Sums of squares for the gap of an AKLT chain with biaxial anisotropy

On an infinite chain with the Cartesian spin-1 states |x⟩, |y⟩, |z⟩, Ω has amplitudes ⋯A(s₁)A(s₂)⋯, where
A(x) = [[0,1], [1,0]]
A(y) = [[0,2], [−2,0]]
A(z) = [[3,0], [0,−3]]
In H = Σhᵢ, each h projects 2 adjacent sites on the kernel of their density matrix in Ω. Bound the bulk gap Δ.

All bounds are rounded outwards (lower ones down, upper ones up). The percentage width comes from the printed bounds, as does the factor after “at least”, which is rounded down.

The entries of A(s₁)A(s₂) give the 2-site states that occur in Ω:
(1,1): |xx⟩ − 2|xy⟩ + 2|yx⟩ − 4|yy⟩ + 9|zz⟩
(1,2): −3|xz⟩ − 6|yz⟩ + 3|zx⟩ + 6|zy⟩
(2,1): 3|xz⟩ − 6|yz⟩ − 3|zx⟩ + 6|zy⟩
(2,2): |xx⟩ + 2|xy⟩ − 2|yx⟩ − 4|yy⟩ + 9|zz⟩
They span 4 of 9 dimensions. Products of length 2 span all 2×2 matrices and 3 sites have exactly 4 zero-energy states. So on any longer stretch those differ only by their end indices, and Ω is the infinite chain's only one. The range of h, split into the parts P that it does not mix, is the orthogonal complement, spanned by these orthogonal vectors (squared norms in brackets):
P₁: φ₁ = |xx⟩ − 2|yy⟩ − |zz⟩ (6); φ₂ = 11|xx⟩ + 5|yy⟩ + |zz⟩ (147)
P₂: φ₃ = |xy⟩ + |yx⟩ (2)
P₃: φ₄ = |xz⟩ + |zx⟩ (2)
P₄: φ₅ = |yz⟩ + |zy⟩ (2)

The transfer map E(X) = ΣA(s)XA(s)ᵀ is [[9,5], [5,9]] on X₁₁,X₂₂ and [[−9,−3], [−3,−9]] on X₁₂,X₂₁. From (x + 12)(x + 6)(x − 4)(x − 14) = 0 its top eigenvalue is λ = 14, with left eigenvector L = diag(1, 1) and right R = diag(1, 1). The next in modulus is −12, so the correlation length is 6.49.

Upper bound. Superpose, with phases zˣ = e^(ikx), the states in which site x has B in place of A, where B(x) = 0, B(y) = 4e₁₁, B(z) = 3e₁₂ − 3e₂₁ in matrix units eᵢⱼ. A term of H feels only the copies with B under it, and each φ contributes:
φ | N = ⟨φ|BA + zAB⟩ | tr(N†LNR)/‖φ‖²
φ₁ | (−7−9z)e₁₂ + (9+7z)e₂₁ | 130/3 + 42 cos k
φ₂ | (31+9z)e₁₂ + (−9−31z)e₂₁ | 2084/147 + (372/49) cos k
φ₃ | 4e₁₂ + 4ze₂₁ | 16
φ₄ | (3−3z)e₁₁ + (−3+3z)e₂₂ | 18 − 18 cos k
φ₅ | (6+6z)e₁₁ + (−6−6z)e₂₂ | 72 + 72 cos k
The sum 8012/49 + (5076/49) cos k, over λ²tr(LR) = 392, is the energy per site: 367/2401 at k = π. Copies 0,1,2,3 sites apart overlap by 17/14, −153/196, 69/98, −0.618, and the Fourier sum of all overlaps is the squared norm per site, 13. So Δ ≤ 0.0118. The single mode Σₓe^(ikx)(Oₓ − ⟨O⟩)Ω with O = |z⟩⟨y| and k = π gives 0.0589. Optimizing B on 1, 2, 3, 4, 5 sites (8, 24, 72, 216, 648 parameters, 2 s) gives Δ ≤ 0.01176, 0.01176, 0.01175, 0.01175, 0.01175 at k = π.

A short certificate, checked exactly, is M = 0.5{h₁,h₂} + 0.5{h₂,h₃} + {h₁,h₃} + ΣᵢΣ_P aᵢ(P) Pᵢ ≥ 0, where h = ΣP:
P | a₁, a₂, a₃ | 1 − Σa
P₁, P₂, P₃ | 0.25, 0.5, 0.243 | 0.007
P₄ | 0.1, 0.8, 0.093 | 0.007
The anticommutators have total weight 1 at each distance up to 2, as in H², and farther terms commute and have products ≥ 0. So the translates of M add up to at most H² − 0.007H, and Δ ≥ 0.007.

Lower bounds. Let εₘ be the least nonzero level of m consecutive terms with open ends. Terms more than 1 apart commute, so their products are ≥ 0, and ‖h‖ ≤ 1. Squaring the block and adding its translates, as Knabe did, then gives Δ ≥ (mεₘ − 1)/(m − 1), which no length below makes positive. Gosset and Mozgunov's weights j(m + 1 − j) on the terms give (35/32)(ε₅ − 1/7) at m = 5. More flexibly, a semidefinite program makes Σᵢⱼhᵢhⱼ/(m − |i − j|) − γΣhᵢ/m + Y⊗1 − 1⊗Y ≥ 0 on the block, where Y acts on the excited states of m − 1 terms, within each class of strings that they connect. Over all translates Y cancels and only distant products are missing, so H² ≥ γH and Δ ≥ γ.
m | largest matrix | εₘ ≥ | Gosset–Mozgunov | unknowns in Y | γ | seconds
2 | 7 | 1/2 | none | 6 | none | 0.01
3 | 21 | 0.2982 | none | 78 | 0.00774 | 0.06
4 | 61 | 0.1991 | none | 780 | 0.0103 | 0.6
5 | 183 | 0.1434 | 0.000593 | 7260 | 0.01132 | 73

What mattered at m = 4. Each version of that inequality is limited by a worst block state (uncertified), whose products at distance 0, 1, … add up to about the best γ, in units of its energy. With Y = 0 it has 14, 36, 36, 14% of its energy on successive terms, whereas Y forces equal shares.
version | % of its energy in the leading parts of h | products by distance | γ
Y = 0 | P₃: 64, P₂: 33, P₁: 3, the rest: <1 | 1.000, −1.068, 0.0001, ≈0 | none
no products beyond distance 1 | P₃: 43, P₁: 40, P₂: 17, P₄: <1 | 1.0000, −0.9910 | 0.00898
full | P₃: 64, P₂: 33, P₁: 3 | 1.0000, −0.9897, ≈0, ≈0 | 0.0103
The best trial state puts 13, 27, 60, <1% of its energy in P₁, P₂, P₃, P₄.

So 0.01132 ≤ Δ ≤ 0.01175, a width of 3.7% of the upper bound. The level ε₅ exceeds Δ by a factor of at least 12. A ring of 9 sites has gap 0.0713 (uncertified), but these bounds are for the infinite chain.